Exactly solvable pieces for the SU(3) Heisenberg model on the triangle-decorated fluorite net, J = (1, 1, 1)

SU(3) spins, each with three colours, sit on the infinite fluorite net with an extra site joined to both ends of every bond. Its 3D cell has eleven sites (A, B1, B2, C1 to C8), and B1(1,0,0) is B1 shifted by (1,0,0) cells. Each cell's 24 bonds form three symmetry classes:
class 1, J₁ = 1: A–B1, A–B1(1,0,0), A–B1(0,1,0), A–B1(0,0,−1), A–B2, A–B2(−1,0,0), A–B2(0,−1,0), A–B2(0,0,1) (original bonds, making a connected net)
class 2, J₂ = 1: A–C1, A–C2, A–C3(0,0,−1), A–C4, A–C5, A–C6, A–C7, A–C8 (making eight-arm stars)
class 3, J₃ = 1: B1–C2(−1,0,0), B1–C3, B1–C5(0,−1,0), B1–C8, B2–C1(1,0,0), B2–C4(0,1,0), B2–C6, B2–C7(0,0,−1) (making four-arm stars)
H = Σ J Pᵢⱼ counts each bond once, and Pᵢⱼ swaps two sites' colours. Bound the ground-state energy per site, e.

Decimal bounds are rounded outwards (lower ones down, upper ones up). Gaps and percentages come from the printed numbers.

Let pₖ be the mean of ⟨P⟩ over class k. The classes have 8/11, 8/11 and 8/11 bonds per site, so e = (8/11)p₁ + (8/11)p₂ + (8/11)p₃. An operator inequality on a small piece, averaged over its symmetry copies, constrains p₁, p₂ and p₃ in any state. Minimizing e under such constraints gives a lower bound. A piece's sites are numbered as listed. The sum C of all swaps within a set equals Σ (column − row) over the boxes of its Young diagram, which has at most three rows, and subsets' diagrams combine by the Littlewood–Richardson rule. Diagrams are given by row lengths, in the order of the C terms.

Single bonds allow −1 ≤ p₁, p₂, p₃ ≤ 1, so e ≥ −24/11, with the optimum p = (−1, −1, −1).

Stars.
(a) On the eight-arm star {A, C1, C2, C4, C5, C6, C7, C8, C3(0,0,−1)}, P₁₂+P₁₃+P₁₄+P₁₅+P₁₆+P₁₇+P₁₈+P₁₉ = C(1…9) − C(2…9) has minimum −2, at [4,4,1] [4,4] (C = 6, 8), [5,3,1] [5,3] (C = 8, 10), [6,2,1] [6,2] (C = 12, 14) and others, and next −1. Its eight bonds of class 2 give 8p₂ ≥ −2, which the last optimum's −8 violates.
(b) The eight-arm star {B1, A, C3, C8, A(−1,0,0), A(0,−1,0), A(0,0,1), C2(−1,0,0), C5(0,−1,0)} has the levels of (a). Its bonds 1–2, 1–5, 1–6, 1–7 (class 1) and 1–3, 1–4, 1–8, 1–9 (class 3) give 4p₁ + 4p₃ ≥ −2, which the last optimum's −8 violates.
By (a) and (b), e = (1/11)(8p₂) + (2/11)(4p₁ + 4p₃) ≥ −2/11 − 4/11 = −6/11, now at p = (0, −1/4, −1/2).

Simplices gain nothing, as p = (0, −1/4, −1/2) still satisfies the one inequality kept for these pieces: p₁ + p₂ + p₃ ≥ −3, from equal weights on the triangle {A, B1, C8}.

Complete multipartite pieces.
(c) On the square {A, A(1,0,0), B2, B1(1,0,0)} (opposite corners first), P₁₃+P₁₄+P₂₃+P₂₄ = C(1…4) − C(3,4) − C(1,2) has minimum −2, at [2,1,1] [2] [1,1] (C = −2, 1, −1) and [2,2] [2] [2] (C = 0, 1, 1), up to swapping like groups of sites, and next 0, for example at [2,1,1] [1,1] [1,1] (C = −2, −1, −1). Its four bonds of class 1 give 4p₁ ≥ −2, which the last optimum's 0 satisfies.
They gain nothing, as p = (0, −1/4, −1/2) still satisfies the one inequality kept for these pieces.

Pieces with weighted inner bonds gain nothing, as p = (0, −1/4, −1/2) still satisfies all 11 inequalities kept for these pieces, which aren't listed here.

Trial states give upper bounds.
A group of n sites, antisymmetrized in n colours, has P = −1 inside. Between groups of n and m sites with s colours in common, ⟨P⟩ = s/(nm).
Colour {A, B1, C8} with 1,2,3, {B2, C4(0,1,0), C7(0,0,−1)} with 1,2,3, {C1} with 1, {C2} with 1, {C3} with 1, {C5} with 1 and {C6} with 1, and repeat in every cell. Then p₁ = (−1 + 7 × 1/3)/8 = 1/6, p₂ = (−1 + 7 × 1/3)/8 = 1/6 and p₃ = (3 × (−1) + 5 × 1/3)/8 = −1/6, so e ≤ 4/33 < 0.1213.
Random colours have e = 8/11, and the trial state gains 20/33 on that.

Each row keeps the pieces above it, except in the last column. Gaps run from the exact fractions above to the 4/33 of the trial state, relative to that gain.
pieces added | inequalities kept for these pieces (the strongest for each left side) | e ≥ | gap | e ≥ from these and single bonds
single bonds | 6 | −2.1819 | 380% | −2.1819
stars | 10 | −0.5455 | 110% | −0.5455
simplices | 1 | −0.5455 | 110% | −2.1819
complete multipartite pieces | 1 | −0.5455 | 110% | −1.8182
pieces with weighted inner bonds | 11 | −0.5455 | 110% | −2.1819
The last column also rests on:
  for complete multipartite pieces, e = (8/11)p₂ + (8/11)p₃ + (2/11)(4p₁) ≥ −8/11 − 8/11 − 4/11 = −20/11
Of the inequalities kept in all rows together, 19 aren't printed above, as no bound in the table needs them.

So −0.5455 ≤ e ≤ 0.1213. The trial state leaves slack 10/3 in (a) and 2 in (b). Multiplied by 1/11 and 2/11, that is 45% and 55% of the gap of 2/3. With e ≤ 4/33, single bonds and the lettered inequalities force p₁ ≥ −0.500; −0.250 ≤ p₂ ≤ 0.667; p₃ ≤ 0.917.

With unweighted pieces alone, the bound depends on the number of colours as follows:
colours | inequalities that decide | e ≥
2 | p₁ + p₂ + p₃ ≥ 0 (triangle) | 0
3 | 8p₂ ≥ −2 (eight-arm star); 4p₁ + 4p₃ ≥ −2 (eight-arm star) | −6/11
4 | 8p₂ ≥ −3 (eight-arm star); 4p₁ + 4p₃ ≥ −3 (eight-arm star) | −9/11
5 | 8p₂ ≥ −4 (eight-arm star); 4p₁ + 4p₃ ≥ −4 (eight-arm star) | −12/11
6 | p₃ ≥ −1 (bond); 8p₁ + 8p₂ ≥ −5 (16-arm star) | −13/11
8 | p₃ ≥ −1 (bond); 8p₁ + 8p₂ ≥ −7 (16-arm star) | −15/11